Rotational levels of ²⁸Si⁸⁰Se up to J = 80

For the ¹Σ⁺ state of ²⁸Si⁸⁰Se, let ρ = r/(2.082 Å) > 0 be the scaled bond length and z = 1 − 1/ρ. At rotational quantum number J, in cm⁻¹,

H_J = 0.1877(−d²/dρ² + J(J + 1)/ρ²) + V, V = 443000z² − 447000z³ − 768000z⁴ − 416000z⁵ + 31000000z⁶.

The constant B = 0.1877 belongs to the reduced mass 20.722 u. V was fitted to CCSD(T)/def2-TZVPP energies from 1.87 to 2.36 Å (rms error 2 cm⁻¹ about its unrounded minimum) and made to keep a single well outside that range; the rounded numbers define H_J.

Bound the lowest eigenvalue E(J) for J ≤ 80, and the rotational constant B₀ = 0.1877⟨1/ρ²⟩ of the J = 0 state. All claims are about this model, not about experiment.

Bounds, including the coefficients of linear ones, the range of B₀'s percentage change and any figure marked "at least", are rounded outwards (lower ones down, upper ones up). Gaps and percentages come from the printed numbers.

By Sturm's theorem V ≥ 367690z² for all z < 1. The right side is Kratzer's potential, 367690/ρ² − 735380/ρ + 367690. Its 1/ρ² term joins the centrifugal one, leaving a Coulomb problem at any J. With g = 367690/0.1877 = 1958923.81 and n = ½ + √(g + (J + ½)²),

E(J) ≥ 367690·(1 − g/n²).

At J = 0, n = 1400.115685 and E ≥ 262.6; at J = 80, n = 1402.428695 and E ≥ 1473.6. The curve 369000(z − 0.0004)² − 1, also under V and with its own g = 1965903.04, gives a lower bound β on the next level when n is raised by 1.

Trial functions ρ^p exp(−bρ) have rational moments. For J = 0 take p = 1531.76 and b = 1530, so that (3063.52 − k)⟨zᵏ⁺¹⟩ = (3.52 − 2k)⟨zᵏ⟩ + k⟨zᵏ⁻¹⟩ and ⟨z⟩ = 0.00115, ⟨z²⟩ = 0.0003270988, ⟨z³⟩ = 6.993×10⁻⁷, ⟨z⁴⟩ = 3.201×10⁻⁷, ⟨z⁵⟩ = 4.46×10⁻¹⁰ and ⟨z⁶⟩ = 5.22×10⁻¹⁰. The kinetic energy is 0.1877·1530²/3062.52 = 143.4723 and ⟨V⟩ = 144.9047 − 0.3126 − 0.2458 − 0.0002 + 0.0162. The sum ε, rounded up below, is an upper bound, and with the variance σ² Temple's lower bound is ε − σ²/(β − ε).

J | Kratzer's bound | p | b | ε | σ² | β | Temple's bound
0 | 262.6 | 1531.76 | 1530 | 287.835 | 42.4 | 786.6 | 287.749
20 | 341.3 | 1532 | 1530 | 366.500 | 42.4 | 865.1 | 366.414
40 | 569.8 | 1532.8 | 1530 | 594.843 | 42.0 | 1093 | 594.758
60 | 947.5 | 1531.1 | 1527 | 972.398 | 42.4 | 1469.6 | 972.312
80 | 1473.6 | 1529 | 1523 | 1498.391 | 42.8 | 1994.1 | 1498.304

At J = 80 the gap between the bounds, relative to the rotational energy 1211, is 2.0% with Kratzer's curve (300 ms) and 0.0072% with Temple's (70 ms, given β). Mixing in the powers ρ^(p−2) to ρ^(p+2) gives [1498.365616, 1498.365631], or 1.2×10⁻⁶% (3 ms, given β, p and b), and with ρ^(p−4) to ρ^(p+4) the gap is 8.3×10⁻⁸% (6 ms). Those nine functions give 287.810206 ≤ E(0) ≤ 287.810207, 366.475094 ≤ E(20) ≤ 366.475095, 594.818323 ≤ E(40) ≤ 594.818324, 972.372921 ≤ E(60) ≤ 972.372922 and 1498.365628 ≤ E(80) ≤ 1498.365629.

H_J is linear in λ = J(J + 1), so E is a minimum of linear functions and concave in λ. It lies above the chord from λ = 0 to 6480, and below the line given by the J = 0 trial function, whose ⟨1/ρ²⟩ is 3060²/(3063.52·3062.52). For all 81 values of J at once,

287.81 + 0.186814λ ≤ E(J) ≤ 287.835 + 0.187331λ.

At J = 40 (λ = 1640) this reads 594.18496 ≤ E ≤ 595.05784. The chord loses 0.63 there, against 25 for Kratzer's curve.

B₀ is the slope at λ = 0, so it lies between the slopes of the chords on either side. The operator is just as well defined for the unphysical λ = ±¼. Thirteen functions give E ≥ 287.7633742584 at λ = −¼, E ≤ 287.8102069740 at 0 and E ≥ 287.8570396795 at ¼, so 0.187330822 ≤ B₀ ≤ 0.187330863. Zero-point motion thus changes the rotational constant of ²⁸Si⁸⁰Se by −0.1967% to −0.1966%. Dunham's first-order estimate, with ω = 2√(0.1877·443000) and a₁ = −447000/443000 − 2, is B + 3B²(1 + a₁)/ω = 0.187331810, too high by at least 9.4×10⁻⁷.

Concavity also makes the rigid rotor E(0) + B₀λ an upper bound. Its certified excess, beside the usual centrifugal estimate (0.1877²/443000)λ², is:

J | excess | estimate
20 | [0.014056, 0.014076] | 0.0140289
40 | [0.214430, 0.214500] | 0.213901
60 | [1.06809, 1.06825] | 1.06534
80 | [3.34830, 3.34858] | 3.33945

At J = 80 the estimate is too low by at least 0.0088.

Gaps and ratios use the printed bounds unless stated. Intermediate decimals and uncertified values are each rounded from full precision.